Moments of a positive wave function for a quartic-plus-sextic potential on the line

(a) A particle on the line has H = −d²/dx² + V with V = x⁶ + 2x⁴ (ħ²/2m = 1). E₀ is its lowest energy. Enclose E₀ by the method of Handy and Bessis, with no trial state.
(b) As in (a), with V = x⁶ + 4x⁴.

Bounds are rounded outwards (lower ones down, upper ones up). Gaps and percentages come from the rounded numbers as printed.

(a) The ground state has no node, so work among even states. By symmetry all formulas are written for x > 0.

The lowest eigenfunction ψ is positive, so μₙ = (x²ⁿ e^(−x⁴/4 − x²/2), ψ) are moments of a positive measure; set μ₀ = 1. Moving H onto the test function gives Eμₙ = (H(x²ⁿ e^(−x⁴/4 − x²/2)), ψ), which fixes each next moment.

Eμ₀ = μ₀ + 2μ₁ gives μ₁ = (E − 1)/2. Now μ₁ ≥ 0, that is E ≥ 1.

Eμ₁ = −2μ₀ + 5μ₁ + 6μ₂ gives μ₂ = (E² − 6E + 9)/12. By Cauchy–Schwarz, μ₀μ₂ − μ₁² ≥ 0, that is 3 − E² ≥ 0. Its real zeros are near −1.73 and 1.7321. It is negative for E ≥ 1.74, so E₀ < 1.74.

Eμ₂ = −12μ₁ + 9μ₂ + 10μ₃ gives μ₃ = (E³ − 15E² + 135E − 153)/120. By Cauchy–Schwarz, μ₁μ₃ − μ₂² ≥ 0, that is −E⁴ + 6E³ + 90E² − 162E + 27 ≥ 0. Its real zeros are near −7.95, 0.186, 1.48738 and 12.3. It is negative on [1, 1.487], so E₀ > 1.487.

Eμ₃ = −30μ₂ + 13μ₃ + 14μ₄ gives μ₄ = (E⁴ − 28E³ + 630E² − 3708E + 4689)/1680. By Cauchy–Schwarz, μ₂μ₄ − μ₃² ≥ 0, that is −E⁶ + 20E⁵ + 285E⁴ − 4104E³ + 1665E² − 9180E + 23571 ≥ 0. Its real zeros are near −15.6, 1.54546, 10.4 and 24.9. It is negative on [1.546, 1.74], so E₀ < 1.546.

So 1.487 ≤ E₀ ≤ 1.546, a gap of 3.9% of the zero-point energy. Numerically (uncertified) E₀ ≈ 1.5291. On the same scale the lower bounds 1.000 and 1.487 miss it by 35% and 2.8%, and the upper bounds 1.740 and 1.546 by 14% and 1.1%.

(b) The lowest eigenfunction ψ is positive, so μₙ = (x²ⁿ e^(−x⁴/4 − x²), ψ) are moments of a positive measure; set μ₀ = 1. Moving H onto the test function gives Eμₙ = (H(x²ⁿ e^(−x⁴/4 − x²)), ψ), which fixes each next moment.

Eμ₀ = 2μ₀ − μ₁ gives μ₁ = 2 − E. Now μ₁ ≥ 0, that is E ≤ 2.

Eμ₁ = −2μ₀ + 10μ₁ + 3μ₂ gives μ₂ = (−E² + 12E − 18)/3. By Cauchy–Schwarz, μ₀μ₂ − μ₁² ≥ 0, that is −2E² + 12E − 15 ≥ 0. Its real zeros are near 1.77526 and 4.22. It is negative for E ≤ 1.775, so E₀ > 1.775.

Eμ₂ = −12μ₁ + 18μ₂ + 7μ₃ gives μ₃ = (−E³ + 30E² − 270E + 396)/21. By Cauchy–Schwarz, μ₁μ₃ − μ₂² ≥ 0, that is −2E⁴ + 36E³ − 135E² + 108E + 54 ≥ 0. Its real zeros are near −0.341, 1.799422, 3.33 and 13.2. It is negative on [1.7995, 2], so E₀ < 1.7995.

Eμ₃ = −30μ₂ + 26μ₃ + 11μ₄ gives μ₄ = (−E⁴ + 56E³ − 1260E² + 9936E − 14076)/231. By Cauchy–Schwarz, μ₂μ₄ − μ₃² ≥ 0, that is −2E⁶ + 92E⁵ − 1095E⁴ + 2232E³ + 14328E² − 41040E + 24300 ≥ 0. Its real zeros are near −3.64, 0.895, 1.796157, 5.67, 12.9 and 28.4. It is negative on [1.775, 1.7961], so E₀ > 1.7961.

Eμ₄ = −56μ₃ + 34μ₄ + 15μ₅ gives μ₅ = (−E⁵ + 90E⁴ − 3780E³ + 71256E² − 518220E + 722520)/3465. It must be positive. Its real zeros are near 1.798227, 14.4 and 17.9. It is negative on [1.7983, 1.7995], so E₀ < 1.7983.

So 1.79610 ≤ E₀ ≤ 1.79830, a gap of 0.12% of the zero-point energy. Numerically (uncertified) E₀ ≈ 1.796709. On the same scale the lower bounds 1.77500 and 1.79610 miss it by 1.2% and 0.034%, and the upper bounds 2.00000, 1.79950 and 1.79830 by 11%, 0.16% and 0.089%.